Weighted cluster bounds for the t–J model on the breathing kagome lattice at n = 1/2

Spin-½ electrons move on an infinite two-dimensional lattice with sites A, B and C in each cell, and the operators c are projected so that no site is doubly occupied. Each cell's bonds, with the far end's cell offset in brackets, are of two types:
  α (up triangles): A–B, A–C, B–C, with t = 1, J = 0.5
  β (down triangles): B–A(1,0), C–A(0,1), B–C(1,−1), with t = 0.3, J = 0.04
Each site has four bonds.

  H = Σ_bonds [−t T_ij + J(S_i·S_j − (1/4) n_i n_j)],

with T_ij = Σ_σ (c†_iσ c_jσ + h.c.), n_i = n_i↑ + n_i↓ and S_i the spin at i. There are n = 1/2 electrons per site, or 3/2 per cell, and e is the ground-state energy per site. How well do clusters of 2 to 10 sites bound e from below?

Bounds are rounded outwards (lower ones down, upper ones up). Unless stated otherwise, gaps and percentages come from the printed numbers.

Single bonds. First write H as a sum of two-site operators h.
  α, 3 per cell: h = −T_12 + 0.5 S_1·S_2 − 0.125 n_1 n_2. With N = 0 to 2 electrons the lowest levels are 0, −1 and −0.5.
  β, 3 per cell: h = −0.3 T_12 + 0.04 S_1·S_2 − 0.01 n_1 n_2. The levels are 0, −0.3 and −0.04.
The minima add, so e ≥ [3 × (−1) + 3 × (−0.3)]/3 = −1.3000.

Upper bounds come from trial states. Uncorrelated sites, filled at random, have energy −0.03375. A Fermi sea with one fixed spin direction on each site (a net spin of 0.25 per site) gives e ≤ −0.5917. Separate strips holding 5/6 of the bonds, in matrix-product states of bond dimension 120, give e ≤ −0.7824. A gap is the distance from a lower bound to −0.7824, relative to the energy −0.03375 + 0.7824 ≈ 0.7487 gained over the uncorrelated sites.

Anderson's clusters. Averaging a ground state over the lattice's symmetries keeps its energy and gives equivalent terms equal means. All sites are equivalent. So if a cluster operator h has the same total coefficient, for each type of term, as one cell of H − μ Σ n_i, then 3e − 1.5μ = ⟨h⟩, which is at least the lowest level λ of h over all sectors of particle number and Sᶻ. Each bound has its own best μ, and a cluster's means refer to a mixture of the lowest states of h with the right density. The table gives the lower bound on e when each total is shared equally, and when the shares are optimized. Sites are named by position, so B10 is site B of cell (1,0).
row | sites | shape | bonds | largest sector | equal weights | optimized | gap | seconds
(a) | A01 B01 C10 | path | 1α 1β | 6 | −1.0705 | −1.0662 | 38% | <0.1
(b) | A00 B00 C00 A01 | triangle, one dangling site | 3α 1β | 12 | −0.9864 | −0.9567 | 23% | <0.1
(c) | A00 B00 C00 A01 B01 | triangle, two dangling sites | 4α 1β | 30 | −0.9218 | −0.8931 | 15% | 0.1
(d) | A01 B01 C01 C10 A11 | two triangles | 3α 3β | 30 | −0.9314 | −0.8792 | 13% | 0.1
(e) | A00 B00 C00 A01 B01 C01 | two triangles | 6α 1β | 90 | −0.9020 | −0.8650 | 11% | 0.1
(f) | A01 B01 C01 A10 C10 A11 | two triangles, one dangling site | 4α 3β | 90 | −0.9384 | −0.8564 | 9.9% | 0.2
(g) | A01 B01 C01 A10 B10 C10 A11 | three triangles | 6α 3β | 210 | −0.8821 | −0.8352 | 7.1% | 0.4
(h) | A00 B00 C00 A01 B01 C01 A10 C10 | two triangles, 6-ring | 7α 3β | 560 | −0.8601 | −0.8389 | 7.5% | 0.9
(i) | A01 B01 C01 A10 B10 C10 A11 B11 | three triangles, one dangling site | 7α 3β | 560 | −0.8609 | −0.8285 | 6.2% | 0.8
(j) | A00 B00 C00 A01 B01 C01 A10 B10 C10 | three triangles, 6-ring | 9α 3β | 1680 | −0.8345 | −0.8290 | 6.2% | 1
(k) | A01 B01 C01 A10 B10 C10 A11 B11 C11 | four triangles | 9α 3β | 1680 | −0.8369 | −0.8168 | 4.6% | 2
(l) | A01 B01 C01 A02 B02 C02 C10 A11 B11 C11 | four triangles, 6-ring | 9α 5β | 4200 | −0.8515 | −0.8233 | 5.5% | 8
(m) | A01 B01 C01 A02 B02 C10 A11 B11 C11 A12 | four triangles, 6-ring | 7α 7β | 4200 | −0.9053 | −0.8265 | 5.9% | 27
With equal weights (f), (l) and (m) each lose to some smaller cluster. Optimized, (i) with 8 sites beats every equal-weight row.

Number the sites as listed, from 1. Row (a) has bonds α 12, β 23. Its optimized weights, at μ = −0.54, round to
  h = −3 T_12 − 0.9 T_23 + 1.5 S_1·S_2 + 0.12 S_2·S_3 − 0.375 n_1 n_2 − 0.03 n_2 n_3 + 0.75 n_1 + 0.81 n_2 + 0.06 n_3.
With 0, 1, 2, … electrons the lowest levels are about 0.00, −2.388, −2.388, 0.09. The proved minimum gives e ≥ [−2.3885 − 0.54 × 1.5]/3 ≥ −1.0662.

Row (e) has bonds α 12 13 23 45 46 56, β 34. Its optimized weights, at μ = −0.53, round to
  h = −0.02(T_12 + T_56)/2 − 2.98(T_13 + T_23 + T_45 + T_46)/4 − 0.9 T_34 − 1.34(S_1·S_2 + S_5·S_6)/2 + 2.84(S_1·S_3 + S_2·S_3 + S_4·S_5 + S_4·S_6)/4 + 0.12 S_3·S_4 − 0.415(n_1 n_2 + n_5 n_6)/2 + 0.04(n_1 n_3 + n_2 n_3 + n_4 n_5 + n_4 n_6)/4 − 0.03 n_3 n_4 + 0.53(n_1 + n_2 + n_5 + n_6)/4 + 1.06(n_3 + n_4)/2.
The levels are about 0.00, −1.21, −1.799, −1.800, −1.794, −1.66, −0.58. The proved minimum gives e ≥ [−1.8000 − 0.53 × 1.5]/3 = −0.8650.

Row (f) has bonds α 12 13 23 45, β 25 26 56. Its optimized weights, at μ = −0.3, round to
  h = −2.12(T_12 + T_23)/2 − 0.15 T_13 − 0.73 T_45 − 0.49 T_25 − 0.29 T_26 − 0.12 T_56 + 1.14(S_1·S_2 + S_2·S_3)/2 − 0.79 S_1·S_3 + 1.15 S_4·S_5 + 0.31 S_2·S_5 − 0.08 S_2·S_6 − 0.11 S_5·S_6 + 0.005(n_1 n_2 + n_2 n_3)/2 + 0.17 n_1 n_3 − 0.55 n_4 n_5 + 0.04 n_2 n_5 + 0.02 n_2 n_6 − 0.09 n_5 n_6 − 0.56(n_1 + n_3)/2 + 0.27 n_2 + 0.63 n_4 + 0.63 n_5 − 0.07 n_6.
The levels are about 0.00, −1.69, −2.122, −2.119, −2.121, −2.122, −1.16. The proved minimum gives e ≥ [−2.1223 − 0.3 × 1.5]/3 ≥ −0.8575. A separate certificate, not shown, has less rounded coefficients, and its own minimum over all particle numbers gives −0.8564.

Row (k) has bonds α 12 13 23 45 46 56 78 79 89, β 26 27 67. In its certificate, at μ = −0.31, h is the sum over rows of the coefficient times the average of the operators.
operators | equal share | mean at equal shares (uncertified) | optimized coefficient, rounded
T_ij on α bonds, total −3:
  T_12, T_23, T_46, T_56, T_78, T_79 | 2/3 | 0.59 | −2.98
  T_13, T_45, T_89 | 1/3 | 0.72 | −0.02
S_i·S_j on α bonds, total 1.5:
  S_1·S_2, S_2·S_3, S_4·S_6, S_5·S_6, S_7·S_8, S_7·S_9 | 2/3 | −0.11 | 2.61
  S_1·S_3, S_4·S_5, S_8·S_9 | 1/3 | −0.10 | −1.11
n_i n_j on α bonds, total −0.375:
  n_1 n_2, n_2 n_3, n_4 n_6, n_5 n_6, n_7 n_8, n_7 n_9 | 2/3 | 0.19 | −0.535
  n_1 n_3, n_4 n_5, n_8 n_9 | 1/3 | 0.14 | 0.16
n_i, total 0.93:
  n_1, n_3, n_4, n_5, n_8, n_9 | 2/3 | 0.50 | −0.09
  n_2, n_6, n_7 | 1/3 | 0.50 | 1.02
The terms that leave no choice add −0.9(T_26 + T_27 + T_67)/3 + 0.12(S_2·S_6 + S_2·S_7 + S_6·S_7)/3 − 0.03(n_2 n_6 + n_2 n_7 + n_6 n_7)/3.
The levels are about 0.00, −0.85, −1.48, −1.85, −1.986, −1.986, −1.985, −1.90, −1.52, −1.06. The proved minimum gives e ≥ [−1.9857 − 0.31 × 1.5]/3 = −0.8169. A separate certificate with less rounded coefficients gives −0.8168. Equal weights let ⟨T_13⟩ exceed ⟨T_12⟩ by 0.13, and the optimum brings both to about 0.64.

Reweighting (k) gains 0.0201, or 37% of its gap at equal weights. By the unrounded bounds of separate runs, reweighting only T_ij gives 40% of that gain, only n_i n_j gives 15%, only S_i·S_j gives 1% and only n_i gives under 1%. Reweighting all but T_ij gives 81%, all but n_i n_j gives over 99%, all but S_i·S_j gives 67% and all but n_i gives 91%.

The gap 0.0344 of (k) splits among the terms of H by the difference of their uncertified means:
term | coefficient per site | mean in the bound | in the best trial state | part of the gap
T_ij on α bonds | −1 | 0.6438 | 0.6559 | −0.012
T_ij on β bonds | −0.3 | 0.3093 | 0.1412 | 0.050
S_i·S_j on α bonds | 0.5 | −0.1119 | −0.1208 | −0.004
Three smaller terms, not listed, make up 0.0004.

Result: −0.8168 ≤ e ≤ −0.7824, a gap of 4.6%. The lower bound comes from the separate certificate for row (k). The best mean-field energy found, −0.5917, is too high by 0.1907 to 0.2251.